Relaxation rate of a birth–death process with cooperative self-activation

A count n = 0, 1, 2, … rises by one at rate b(n) = 8 + 12n²/(n² + 4) (inflow + cooperative self-activation) and falls by one at rate d(n) = n + 0.1n(n − 1) (decay + pairwise competition). Bound the generator's gap Δ, with no cut-off on n.

Bounds are rounded outwards (lower ones down, upper ones up), and the constant B in Hardy's inequality is rounded up. Percentages come from the printed bounds.

For any observable f, the differences f(n+1) − f(n) decay under a tridiagonal matrix whose row n is −d(n), a(n) = b(n) + d(n+1), −b(n+1). Constants drop out, so its lowest level is Δ. A positive trial vector with successive ratios v(n) gives Chen's Barta-type bound Δ ≥ inf κ(n), κ = a(n) − d(n)/v(n−1) − b(n+1)v(n).
With v = 1, κ = (n⁵ + 7n⁴ + 19n³ + 53n² − 420n − 140)/[5(n² + 2n + 5)(n² + 4)], and runs −1.4, −2.4, −59/65, 4/13, 1.06, 1.54, …. Its least value is at n = 1, and gives no bound.

From π(n+1)/π(n) = b(n)/d(n+1), the equilibrium π runs 0.000022, 0.00018, 0.00084, 0.0033, 0.0102, 0.0257, 0.0524, 0.0880, 0.1236, 0.1472, 0.1506, 0.1337, 0.1041, 0.0716, 0.0439, 0.0241, 0.0119, 0.0053, 0.0022, …, with median 10. Hardy's inequality gives Δ ≥ 1/(4B), where B is the largest product of a tail's probability and the resistance Σ1/(πb) between it and the median. From the unrounded π, the largest on each side are 0.181 × 1.36 for n ≤ 7 and 0.160 × 1.21 for n ≥ 13. So Δ ≥ 1/(4 × 0.247) ≥ 1.01.

To force κ ≥ x, take p(n) = b(n+1)v(n) from the pivots p(n) = a(n) − x − b(n)d(n)/p(n−1). Long values of b, d and a are shown to five digits, but used unrounded:
n | b | d | a | p at x = 2.7, rounded down | at 2.71, up
0 | 8 | 0 | 9 | 6.3 | 6.29
1 | 10.4 | 1 | 12.6 | 8.2492 | 8.2366
2 | 14 | 2.2 | 17.6 | 11.166 | 11.151
3 | 212/13 | 3.6 | 1398/65 | 13.549 | 13.533
4 | 17.6 | 5.2 | 24.6 | 15.145 | 15.128
5 | 532/29 | 7 | 793/29 | 16.165 | 16.147
6 | 18.8 | 9 | 30 | 16.832 | 16.812
7 | 1012/53 | 11.2 | 8664/265 | 17.288 | 17.264
8 | 328/17 | 13.6 | 3017/85 | 17.615 | 17.585
9 | 1652/85 | 16.2 | 3267/85 | 17.861 | 17.821
10 | 254/13 | 19 | 540/13 | 18.054 | 17.998
11 | 19.616 | 22 | 44.816 | 18.212 | 18.129
12 | 728/37 | 25.2 | 8931/185 | 18.35 | 18.216
13 | 3412/173 | 28.6 | 51.923 | 18.483 | 18.248
14 | 19.76 | 32.2 | 55.76 | 18.635 | 18.182
15 | 4532/229 | 36 | 59.790 | 18.858 | 17.896
16 | 1288/65 | 40 | 4161/65 | 19.284 | 17.016
17 | 5812/293 | 44.2 | 68.436 | 20.27 | 14.201
18 | 814/41 | 48.6 | 73.054 | – | 2.3986
19 | 7252/365 | 53.2 | 77.868 | – | −365.51
As p(17) ≥ b(18), continue with v = 1. Then κ(18 + j) − 2.7 ≥ (2j⁵ + 167j⁴ + 5528j³ + 90367j² + 724956j + 2256920)/[10(j² + 38j + 365)(j² + 36j + 328)] ≥ 0, so Δ ≥ 2.7. The pivot −365.51 shows that a finite block has a level at or below 2.71, so Δ ≤ 2.71.

The same two tests, with x optimized:
pivots kept | tail v | Δ ≥ | Δ ≤ | width over the best upper bound | seconds
3 | 1 | none | 6.20 | – | 0.2
7 | 1 | 1.60 | 4.90 | 122% | 0.2
10 | 1 | 2.27 | 4.04 | 65% | 0.2
14 | 1 | 2.645 | 3.00 | 13% | 0.2
17 | 1 | 2.6980 | 2.745 | 1.7% | 0.2
21 | 1 | 2.70326 | 2.70411 | 0.031% | 0.2
24 | 1 | 2.70332 | 2.70335 | 0.0011% | 0.2

So 2.70332 ≤ Δ ≤ 2.70335, a width of 0.0011% of the upper bound. Hardy reaches 37% of that bound. The test function n has ⟨b⟩/Var n ≈ 19.4/6.94, about 1.03 times that bound (uncertified).